The lowest ¹S level of Li⁺, with all forces screened at κ = 0.6

Two electrons move in continuous space around a fixed nucleus of charge 3. In atomic units,
H = p₁²/2 + p₂²/2 − 3exp(−0.6r₁)/r₁ − 3exp(−0.6r₂)/r₂ + exp(−0.6r₁₂)/r₁₂.
The ¹S sector has L = 0, even parity and symmetry in the positions of 1 and 2. Its continuum starts at E∞, the screened 1s energy of Li²⁺. Enclose its lowest level E₁, relative to the binding energy B₁ = E∞ − E₁, taking the bound on E₂ from a homotopy.

Bounds and the final range are rounded outwards (lower ends down, upper ends up), but Ritz values along the path to the nearest. Gaps, shortfalls and margins come from the printed numbers, unless stated otherwise.

The start. Dropping exp(−0.6r₁₂)/r₁₂ leaves H(0), two electrons in −3exp(−0.6r)/r. Counting nodes in interval arithmetic gives −2.941276603 ≤ E∞ ≤ −2.941276602. Every other orbital lies above −0.11, and twice that exceeds E∞, so below E∞ one electron stays in 1s. Screening raises a level by between 0 and 1.8:
orbital | Coulomb | screened ≥ | Coulomb + 1.8
1s | −4.5000 | −2.9413 | −2.7000
2s | −1.1250 | −0.1091 | 0.6750
There is no 3s level below −0.06.
Adding E∞, the lowest ¹S levels of H(0) are at least −5.883 (1s²), −3.051 (1s2s) and −3.002 (all the rest).

The homotopy. H(t) = H(0) + t exp(−0.6r₁₂)/r₁₂ increases with t, so a lower bound on a level holds for all later t. Each step picks a t at which level j is still under the known bound ρ on level j + 1, and bounds level j by Temple's inequality, Eⱼ ≥ ⟨H⟩ − σ²/(ρ − ⟨H⟩), for a function of 81 terms with variance σ². It starts from H(0)'s level 3, and rounds each bound down:
t | known | ⟨H(t)⟩ | σ² | new
0.255 | E₃ ≥ −3.002 | −3.0078 | 3.97e-5 | E₂ ≥ −3.015
So the index falls from 3 to 2, and that level's Ritz value at t = 1 is −2.945.

The lowest Ritz values along the path, in the homotopy's space of 81 terms:
t | E₁ | E₂
0 | −5.883 | −3.050
0.25 | −5.558 | −3.008
0.5 | −5.252 | −2.978
0.75 | −4.964 | −2.957
1 | −4.694 | −2.945

Temple and Lehmann. Take the bound on E₂ as ρ = −3.015. No level lies between E₁ and ρ, so (H − E₁)(H + 3.015) ≥ 0. Any ψ with ⟨H⟩ < −3.015 and variance σ² then gives E₁ ≥ ⟨H⟩ − σ²/(−3.015 − ⟨H⟩). Temple's bound uses the lowest Rayleigh–Ritz function, and Lehmann's the function that maximizes the right-hand side, among
ψ = P(Ω) exp(−3r₁ − 3r₂) + P(Ω − 2) exp(−6.6r₁ − 6.6r₂) + (1 ↔ 2),
where each P(n) is any polynomial of degree n in r₁, r₂, r₁₂ (absent for n < 0). The table gives the Ritz upper bound, that function's variance, the two lower bounds, and the gap from Lehmann to Ritz.
Ω | terms | Ritz | σ² | Temple | Lehmann | gap/B₁ | seconds
0 | 1 | −4.4 | 2.67 | −6.4 | −6.4 | 1.1 | 0.02
1 | 3 | −4.669 | 0.607 | −5.04 | −4.82 | 0.086 | 0.03
2 | 8 | −4.692 | 0.0506 | −4.723 | −4.704 | 0.0068 | 0.09
3 | 16 | −4.69346 | 0.00855 | −4.6986 | −4.6961 | 0.0015 | 0.2
5 | 47 | −4.693589 | 2.29e-4 | −4.69373 | −4.693665 | 4.3e-5 | 0.6
7 | 104 | −4.69359109 | 7.53e-6 | −4.6935956 | −4.6935935 | 1.4e-6 | 3
At Ω = 2, by the unrounded values, Lehmann gives up about 0.0010 in ⟨H⟩ to cut σ² from 0.0506 to 0.0190. Interval arithmetic certifies −4.6935935 ≤ E₁ ≤ −4.69359109, and the upper bound gives the scale B₁ ≈ 1.752.

A certificate of 8 terms:
ψ = (1 + r₂ − 0.76r₁r₂ + 0.92r₂r₁₂ − 0.16r₁₂²) exp(−3r₁ − 3r₂) + (0.72r₁₂ − 29r₁r₂² + 12r₁r₂r₁₂) exp(−6.6r₁ − 6.6r₂) + (1 ↔ 2)
has ⟨H⟩ ≈ −4.6870 and σ² ≈ 0.0691. Subtracting 0.0691/1.672 gives E₁ ≥ −4.729, which is 0.020 B₁ short of the upper bound. Refitting without each term in turn, with unrounded coefficients, multiplies the shortfall by 56, 6.5, 6.1, 4.6, 1.6, 3.2, 2.0, 1.8.

Uncertified moments of three trial functions for E₁, where a cusp is the mean logarithmic slope of ψ at contact:
function | Ritz, Ω = 2 | Lehmann, Ω = 2 | Ritz, Ω = 7
⟨r₁⟩ = ⟨r₂⟩ | 0.5928 | 0.5869 | 0.5948
⟨r₁₂⟩ | 0.8924 | 0.8806 | 0.8963
⟨1/r₁₂⟩ | 1.519 | 1.532 | 1.516
cusp in r₁ (Kato's value: −3) | −3.005 | −3.006 | −3.000
cusp in r₁₂ (Kato's value: 0.5) | 0.392 | 0.456 | 0.499

What the starting level buys:
start at t = 0 | steps in t | E₂ ≥ | margin over E₁'s upper bound, in B₁
E₂ ≥ −3.051 | none | −3.051 | 0.94
E₃ ≥ −3.002 | 0.255 | −3.015 | 0.96

What follows. One unit of energy is about 27.211 eV, and the approximate values come from the lower ends. The last 2 columns show how far each lower bound falls short of the best upper one, divided by that level's scale.
k | Bₖ | ≈ Bₖ in eV | H(0) | Lehmann
1 | 1.75231448 to 1.75231690 | 47.7 | 0.68 | 1.4e-6
The second ¹S level is bound by at most 0.074.